Klein–Gordon levels of a spinless particle in the Tietz potential, from both sides

In the continuum in three dimensions (ħ = c = 1, unit mass), (E − V)²ψ = (1 − ∇²)ψ with V = −1.2/(r(1 + 0.005r)²). The less singular solution is taken at r = 0. Bound the lowest positive E for ℓ = 1, ℓ = 2 and ℓ = 3. Errors are relative to the binding energy 1 − E.

Bounds are rounded outwards (lower ones down, upper ones up). Errors come from the printed numbers.

In each sector, and for any φ(r), completing a square gives 1 − ∇² ≥ M = 1 + φ′ + (2ℓ + 2)φ/r − φ². A solution needs (E − V)² ≥ M somewhere, and V ≤ 0, so E ≥ inf L with L = V + √M. From above, a trial energy E < 1 is at or above the level once ⟨(E − V)²⟩ ≥ 1 + ⟨p²⟩ in some state, so any reduced radial function u gives E ≤ ⟨V⟩ + √(1 + ⟨p²⟩ − ⟨V²⟩ + ⟨V⟩²). From a simple start, and with coefficients from convex optimization, each step adds the term that does best and can be rounded and proved in interval arithmetic, with near ties going to the shorter formula. A few of the others, picked by rank, are compared with it, using unrounded and uncertified optima. The tables give L at a few radii, the lower bound's error, and the time to round and prove it. Errors are measured from the middle of a validated node count's interval.

Take ℓ = 1. As V ≥ −1.2/r, N = ½ + √(2.25 − 1.44) ≈ 1.40000 gives E ≥ N/√(N² + 1.44) ≥ 0.759 (5.3%).
1. With φ = 0.62/r + 0.6396, M = 1.4756/r² + 1.765296/r + 0.59091184 and L ≥ 0.7686, tightest at r ≈ 1.4 and ∞.
2. Adding r/(10 + r) removes 84% of the error. That gain would be 96% as large with e^(−0.1r) and 54% with r/(100 + r²). With φ = 0.6/r + 0.653 − 0.016r/(10 + r), M = 1.44/r² + 1.8284/r + 0.573591 − 0.0608/(10 + r) + 0.020896r/(10 + r) + 0.016r/(10 + r)² − 0.000256r²/(10 + r)² and L ≥ 0.77065, tightest at r ≈ 2.1.
3. Adding r e^(−0.1r) removes 97% of the error. That gain would be 99% as large with e^(−0.2r) and 53% with 1/√r. With φ = 0.60006/r + 0.6505 − 0.014r/(10 + r) + 0.001329r e^(−0.1r), φ′ + 4φ/r = 1.80018/r² + 2.602/r − 0.028(25 + 2r)/(10 + r)² + 0.0001329(50 − r)e^(−0.1r) and L ≥ 0.771015, tightest at r ≈ 0.77 and 3.2.
A node count gives 0.77102820 < E < 0.77102822.
step | L(0.4) | L(1.2) | L(2.3) | L(4.1) | L(7) | error | time
1 | 0.7838 | 0.7688 | 0.7697 | 0.7722 | 0.7744 | 1.1% | 60 ms
2 | 0.77223 | 0.77093 | 0.77067 | 0.77123 | 0.77247 | 0.17% | 0.1 s
3 | 0.771034 | 0.771019 | 0.771019 | 0.771023 | 0.771191 | 0.0058% | 0.3 s
u = r² e^(−0.89r) has ⟨p²⟩ = 0.7921, ⟨V⟩ ≈ −0.52225 and ⟨V²⟩ ≈ 0.36774, so the root is about 1.30273 and E ≤ 0.7805 (4.1%). u = r^1.41 e^(−0.655r) has ⟨p²⟩ ≈ 0.90446000, ⟨V⟩ ≈ −0.54570299 and ⟨V²⟩ ≈ 0.46845813, so the root is about 1.31673597 and E ≤ 0.7710330 (0.0021%). The Schrödinger level, near 0.8316 with its rest mass, is too high by about 26%.

Take ℓ = 2. As V ≥ −1.2/r, N = ½ + √(6.25 − 1.44) ≈ 2.69317 gives E ≥ N/√(N² + 1.44) ≥ 0.9134 (15%).
1. With φ = 0.44/r + 0.384, M = 2.0064/r² + 1.96608/r + 0.852544 and L ≥ 0.923, tightest at r ≈ 5.2.
2. Adding r e^(−0.1r) removes 92% of the error. That gain would be 99% as large with r/(100 + r²). With φ = 0.36/r + 0.38 + 0.00524r e^(−0.1r), M = 1.6704/r² + 2.0064/r + 0.8556 + 0.0329072e^(−0.1r) − 0.0045064r e^(−0.1r) − 0.0000274576r²e^(−0.2r) and L ≥ 0.92464, tightest at r ≈ 3.9 and 9.6.
3. Adding r e^(−0.5r) removes 65% of the error. That gain would be 78% as large with e^(−r). With φ = 0.327/r + 0.3806 + 0.00566r e^(−0.1r) + 0.0095r e^(−0.5r), φ′ + 6φ/r = 1.635/r² + 2.2836/r + 0.000566(70 − r)e^(−0.1r) + 0.00475(14 − r)e^(−0.5r) and L ≥ 0.92473, tightest at r ≈ 8.1.
A node count gives 0.924778226 < E < 0.924778228.
step | L(2) | L(4.6) | L(7.3) | L(11) | L(20) | error | time
1 | 0.9406 | 0.9232 | 0.9238 | 0.9256 | 0.9281 | 2.4% | 70 ms
2 | 0.92704 | 0.92468 | 0.92470 | 0.92467 | 0.92620 | 0.18% | 0.1 s
3 | 0.924776 | 0.924734 | 0.924731 | 0.924783 | 0.92618 | 0.064% | 0.3 s
u = r³ e^(−0.45r) has ⟨p²⟩ = 81/400 = 0.2025, ⟨V⟩ ≈ −0.168661 and ⟨V²⟩ ≈ 0.034894, so the root is about 1.093642 and E ≤ 0.92499 (0.28%). u = r^2.69 e^(−0.405r) has ⟨p²⟩ ≈ 0.20450571625, ⟨V⟩ ≈ −0.16933757956 and ⟨V²⟩ ≈ 0.03609137400, so the root is about 1.09411587965 and E ≤ 0.924778301 (0.000098%).

Take ℓ = 3. As V ≥ −1.2/r, N = ½ + √(12.25 − 1.44) ≈ 3.78786 gives E ≥ N/√(N² + 1.44) ≥ 0.9533 (30%).
1. With φ = 0.6/r + 0.269, M = 3.84/r² + 1.8292/r + 0.927639 and L ≥ 0.9629, tightest at r ≈ 11.
2. Adding r e^(−0.05r) removes 94% of the error. That gain would be 99% as large with r/(400 + r²). With φ = 0.36/r + 0.265 + 0.00334r e^(−0.05r), M = 2.3904/r² + 1.9292/r + 0.929775 + 0.0276552e^(−0.05r) − 0.0019372r e^(−0.05r) − 0.0000111556r²e^(−0.1r) and L ≥ 0.964081, tightest at r ≈ 8.5 and 19.
3. Adding e^(−0.5r) removes 70% of the error. That gain would be 89% as large with r/(25 + r²). With φ = 0.364/r + 0.2654 + 0.003162r e^(−0.05r) − 0.09e^(−0.5r), φ′ + 8φ/r = 2.548/r² + 2.1232/r + 0.0001581(180 − r)e^(−0.05r) + 0.045(r − 16)e^(−0.5r)/r and L ≥ 0.964132, tightest at r ≈ 8.8 and 16.
A node count gives 0.964153443 < E < 0.964153444.
step | L(5) | L(9.3) | L(14) | L(19) | L(30) | error | time
1 | 0.9745 | 0.9633 | 0.9633 | 0.9645 | 0.9662 | 3.5% | 40 ms
2 | 0.96532 | 0.964089 | 0.964122 | 0.964081 | 0.964461 | 0.20% | 0.1 s
3 | 0.964144 | 0.964133 | 0.964137 | 0.964143 | 0.964578 | 0.060% | 0.3 s
u = r⁴ e^(−0.31r) has ⟨p²⟩ = 0.0961, ⟨V⟩ ≈ −0.0821799 and ⟨V²⟩ ≈ 0.0079668, so the root is about 1.0463684 and E ≤ 0.964189 (0.099%). u = r^3.76 e^(−0.296r) has ⟨p²⟩ ≈ 0.099212740, ⟨V⟩ ≈ −0.083638312 and ⟨V²⟩ ≈ 0.008340305, so the root is about 1.047791870 and E ≤ 0.96415356 (0.00032%).

Without the node counts, the best bounds above put the steps from one of these levels to the next between 0.153697 and 0.153764, and between 0.039353 and 0.039424.